The scattering parameter of the finite-range potential (1 − r²)/r^(3/2) in two dimensions, |m| = 1, bounded by its Born series

In the continuum in two dimensions, H = −∇² + g v(r) (ħ = 1, mass ½), with v(r) = (1 − r²)/r^(3/2) for r < 1 and v = 0 beyond. At zero energy and |m| = 1 the radial function R approaches r − a/r. How tightly do N Born terms confine a at g = −2 and g = 40, and what changes with |m| = 2?

Bounds are rounded outwards (lower ones down, upper ones up), as is the limit on the eigenvalues x, but coefficients in formulas go to the nearest. Percentages, except shares of μ, come from the printed numbers.

Expand R/r = Σ(−g)ⁿfₙ from the free solution f₀ = 1. Later orders are bounded and solve −fₙ₊₁″ − 3fₙ₊₁′/r = v fₙ with fₙ₊₁′(1) = −2fₙ₊₁(1). Then a = m₀g − m₁g² + m₂g³ − …, with mₙ = fₙ₊₁(1).

v f₀ = 1/r^(3/2) − √r
f₁ = 4/5 − 4√r/5 + 4r^(5/2)/45
m₀ = 4/45 ≈ 0.08888889
v f₁ = 4/(5r^(3/2)) − 4/(5r) − 4√r/5 + 8r/9 − 4r³/45
f₂ = 256/675 − 16√r/25 + 4r/15 + 16r^(5/2)/225 − 8r³/135 + 4r⁵/1575
m₁ = 32/1575 ≈ 0.02031746
v f₂ = 256/(675r^(3/2)) − 16/(25r) + 4/(15√r) − 256√r/675 + 32r/45 − 44r^(3/2)/135 − 16r³/225 + 292r^(7/2)/4725 − 4r^(11/2)/1575
f₃ = 12352/86625 − 1024√r/3375 + 16r/75 − 16r^(3/2)/315 + 1024r^(5/2)/30375 − 32r³/675 + 16r^(7/2)/945 + 16r⁵/7875 − 1168r^(11/2)/779625 + 16r^(15/2)/448875
m₂ = 22336/4039875 ≈ 0.005528884
v f₃ = 12352/(86625r^(3/2)) − 1024/(3375r) + 16/(75√r) − 16/315 − 12352√r/86625 + 2048r/6075 − 176r^(3/2)/675 + 64r²/945 − 1024r³/30375 + 1168r^(7/2)/23625 − 14368r⁴/779625 − 16r^(11/2)/7875 + 4544r⁶/2962575 − 16r⁸/448875
f₄ = 31817108/666579375 − 49408√r/433125 + 1024r/10125 − 64r^(3/2)/1575 + 2r²/315 + 49408r^(5/2)/3898125 − 2048r³/91125 + 64r^(7/2)/4725 − 8r⁴/2835 + 1024r⁵/1063125 − 4672r^(11/2)/3898125 + 898r⁶/2338875 + 64r^(15/2)/2244375 − 284r⁸/14812875 + 2r¹⁰/6733125
m₃ = 32122/20199375 ≈ 0.001590247
m₄ ≈ 0.0004670454, m₅ ≈ 0.0001383415, m₆ ≈ 0.00004112623

These are moments of a positive measure μ on the eigenvalues x of the Birman–Schwinger kernel K = √v (−∇²)⁻¹ √v, and a = ∫ g dμ/(1 + gx). Here Tr K = 4/5 = 0.8 and Tr K² = 16/135 ≈ 0.11852, which exceeds each x², so 0 < x < 1/2.9. For g > −2.9, Jensen's inequality for dμ shows that (4g/45)/(1 + 8g/35) is below a for repulsion and above it for attraction. For x dμ it gives a ≤ 4g/45 − (32g²/1575)/(1 + 698g/2565). For (1 − 2.9x)dμ, whose mean is (m₁ − 2.9m₂)/(m₀ − 2.9m₁) = 21632/151335, it gives a ≥ 0.0511866g/(1 + 21632g/151335) + 0.0377023g/(1 + 10g/29). With m₀m₂ − m₁² = 100096/1272560625, m₀m₃ − m₁m₂ = 184664/6362803125 and m₁m₃ − m₂² ≈ 1.7412×10⁻⁶, the two-point Gauss rule sharpens the first formula to (4g/45 + 4099g²/328440)/(1 + 23083g/62560 + 0.0221369g²). Decimals are shown rounded, while these formulas, the Born sums and the bounds use unrounded ones. The tables use such rules for N moments, fixing nodes at the ends of the range as needed (Radau, Lobatto), and gaps are relative to a as found by direct integration.

At g = −2 the sector has no bound state, since 2 < 2.9:
N | Born sum | lower | upper | gap
1 | −0.1778 | −0.573 | −0.177 | 108%
2 | −0.2590 | −0.440 | −0.327 | 31%
3 | −0.3033 | −0.387 | −0.3560 | 8.5%
4 | −0.3287 | −0.3731 | −0.36468 | 2.3%
5 | −0.3437 | −0.3668 | −0.36543 | 0.37%
6 | −0.3525 | −0.36572 | −0.3655407 | 0.049%
7 | −0.3578 | −0.365558 | −0.36554624 | 0.0032%
Direct integration (uncertified) gives −0.36554669, so the four-term sum misses by 10% and the Gauss rule by 0.24%.

At g = 40 the series diverges, its radius being below m₀/m₁ ≈ 4.375:
N | Born sum | lower | upper | gap
1 | 3.556 | 0.240 | 3.56 | 668%
2 | −28.95 | 0.350 | 1.359 | 203%
3 | 324.9 | 0.406 | 0.821 | 83%
4 | −3746 | 0.459 | 0.690 | 46%
5 | 44080 | 0.467 | 0.541 | 15%
6 | −522600 | 0.4899 | 0.531 | 8.3%
7 | 6216000 | 0.4911 | 0.5028 | 2.4%
Direct integration (uncertified) gives 0.4972, so the upper bound has 83% of the slack at N = 4. The hard sphere's a ≤ 1 beats the upper bound up to N = 2.

With |m| = 2, R approaches r² − a/r², R/r² = Σ(−g)ⁿfₙ, f₀ = 1 and −fₙ₊₁″ − 5fₙ₊₁′/r = v fₙ with fₙ₊₁′(1) = −4fₙ₊₁(1):
v f₀ = 1/r^(3/2) − √r
f₁ = 2/5 − 4√r/9 + 4r^(5/2)/65
m₀ = 2/117 ≈ 0.01709402
v f₁ = 2/(5r^(3/2)) − 4/(9r) − 2√r/5 + 296r/585 − 4r³/65
f₂ = 772/8775 − 8√r/45 + 4r/45 + 8r^(5/2)/325 − 296r³/12285 + 4r⁵/2925
m₁ = 4/4095 ≈ 0.0009768010
v f₂ = 772/(8775r^(3/2)) − 8/(45r) + 4/(45√r) − 772√r/8775 + 592r/2925 − 1388r^(3/2)/12285 − 8r³/325 + 1564r^(7/2)/61425 − 4r^(11/2)/2925
f₃ = 336712/23648625 − 3088√r/78975 + 8r/225 − 16r^(3/2)/1485 + 3088r^(5/2)/570375 − 592r³/61425 + 5552r^(7/2)/1289925 + 8r⁵/14625 − 6256r^(11/2)/12837825 + 16r^(15/2)/1009125
m₂ ≈ 0.00007417763
m₃ ≈ 6.299864×10⁻⁶
Now Tr K = 2/5 = 0.4 and Tr K² = 28/1755 ≈ 0.015954, so 0 < x < 1/7.9. For g > −7.9, 0.0139799g/(1 + 0.0416749g) + 0.00311409g/(1 + 10g/79) ≤ a ≤ 2g/117 − (4g²/4095)/(1 + 0.0759394g). At g = −2 that is −0.038842 ≤ a ≤ −0.038794, around the integrated −0.03881158, a gap of 0.12% instead of 8.5%. The Gauss rule (2g/117 + 0.000942173g²)/(1 + 0.112260g + 0.00207547g²) gives a ≤ −0.03881097. Numerically, the largest x is 1/10.51 instead of 1/3.354, and its share of μ 37% instead of 66%.